Temple and Schur bounds for Cu₅ as a triangular bipyramid

All 5 sites are Cu²⁺ (s = 1/2). H = Σ J Sᵢ·Sⱼ over 9 bonds (model values, cm⁻¹):
J = 35 on 1–5
J = 30 on 1–4, 2–4, 3–4, 3–5
J = 26 on 2–5
J = −20 on 1–2, 1–3
J = −15 on 2–3
Bound E(S), the lowest energy of total spin S, and find the ground state's spin.

Bounds are rounded outwards (lower ones down, upper ones up), and the squared elements w and the terms of Schur's sum are rounded up. Errors and differences come from the printed numbers.

With S(…) summing spins, H is H₀ = −15 S₂·S₃ − 20 S₁·S(2,3) + 30 S(1,2,3)·S(4,5) plus V = 5 S₁·S₅ − 4 S₂·S₅. If S(2,3), S(1,2,3) and S(4,5) have spins a, b and c, H₀ has Kambe's levels ε = 2.5 a(a+1) − 25 b(b+1) − 15 c(c+1) + 15 S(S+1) + 18.75. Piece by piece,
  5 S₁·S₅ ≥ −5×(1/2)×(1/2 + 1) = −3.75
  −4 S₂·S₅ ≥ −4×(1/2)×(1/2) = −1
So V ≥ −3.75 − 1 = −4.75.

By Weyl, a sector's nth level is at least its nth ε − 4.75; ρ is this bound for n = 2. Its first Kambe state has ⟨H⟩ = η ≥ E, where each bond of V adds J × projection factors × the dot product of the groups it joins. V's squared elements w to other states follow from 6j symbols, and only nonzero ones are listed. Temple gives E ≥ η − Σw/(ρ − η) if η < ρ. The Schur complement gives E ≥ L if L < ρ and Σ w/(ε − 4.75 − L) ≤ η − L.

S = 1/2, 5 multiplets: (a, b, c) = (1, 3/2, 1) at ε = −88.75, (0, 1/2, 1) at −18.75, (1, 1/2, 1) at −13.75, (0, 1/2, 0) at 11.25, …
  η = −88.75 + 5×(1/3)×(1/2)×(−5/2) − 4×(1/3)×(1/2)×(−5/2) = −535/6, between −89.16667 and −89.16666, and ρ = −23.5.
  To (0, 1/2, 1) at −18.75: w = 4²×1/24 < 0.66667
  To (1, 1/2, 1) at −13.75: w = (2×5 + 4)²×1/72 < 2.7223
  To (0, 1/2, 0) at 11.25: w = 4²×1/8 = 2
  To (1, 1/2, 0) at 16.25: w = (2×5 + 4)²×1/24 < 8.1667
  Temple: E ≥ −89.16667 − 13.55567/65.66666 ≥ −89.374.
  Schur: L = −89.3172 works, as 0.66667/65.8172 + 2.7223/70.8172 + 2/95.8172 + 8.1667/100.8172 ≤ 0.01013 + 0.03845 + 0.02088 + 0.08101 = 0.15047 ≤ 0.15053.

S = 3/2, 4 multiplets: (a, b, c) = (1, 3/2, 1) at ε = −43.75, (1, 3/2, 0) at −13.75, (0, 1/2, 1) at 26.25, (1, 1/2, 1) at 31.25.
  η = −43.75 + 5×(1/3)×(1/2)×(−1) − 4×(1/3)×(1/2)×(−1) = −527/12, between −43.9167 and −43.9166, and ρ = −18.5.
  To (1, 3/2, 0) at −13.75: w = (5 − 4)²×5/48 < 0.1042
  To (0, 1/2, 1) at 26.25: w = 4²×5/48 < 1.667
  To (1, 1/2, 1) at 31.25: w = (2×5 + 4)²×5/144 < 6.806
  Temple: E ≥ −43.9167 − 8.5772/25.4166 ≥ −44.255.
  Schur: L = −44.043 works, as 0.1042/25.543 + 1.667/65.543 + 6.806/70.543 ≤ 0.0041 + 0.0255 + 0.0965 = 0.1261 ≤ 0.1263.

Diagonalization certifies −89.3096 ≤ E(1/2) ≤ −89.3095. Errors from that upper end, relative to η − E ≈ −89.16666 + 89.3095 = 0.14284, with Schur and Ritz keeping the lowest Kambe states exactly:
  Weyl: ≥ −93.5 (2934%)
  Temple: ≥ −89.374 (45%)
  1 state: ≥ −89.3172 (5.4%), ≤ −89.16666 (100%)
  2 states: ≥ −89.3161 (4.6%), ≤ −89.176 (93%)
  3 states: ≥ −89.3143 (3.4%), ≤ −89.212 (68%)
  4 states: ≥ −89.3134 (2.7%), ≤ −89.230 (56%)

For other spins Weyl gives E(5/2) ≥ 26.5 from (1, 3/2, 1). So S = 1/2 is lowest, by between −44.043 + 89.3095 = 45.2665 and −43.9166 + 89.3096 = 45.393 cm⁻¹.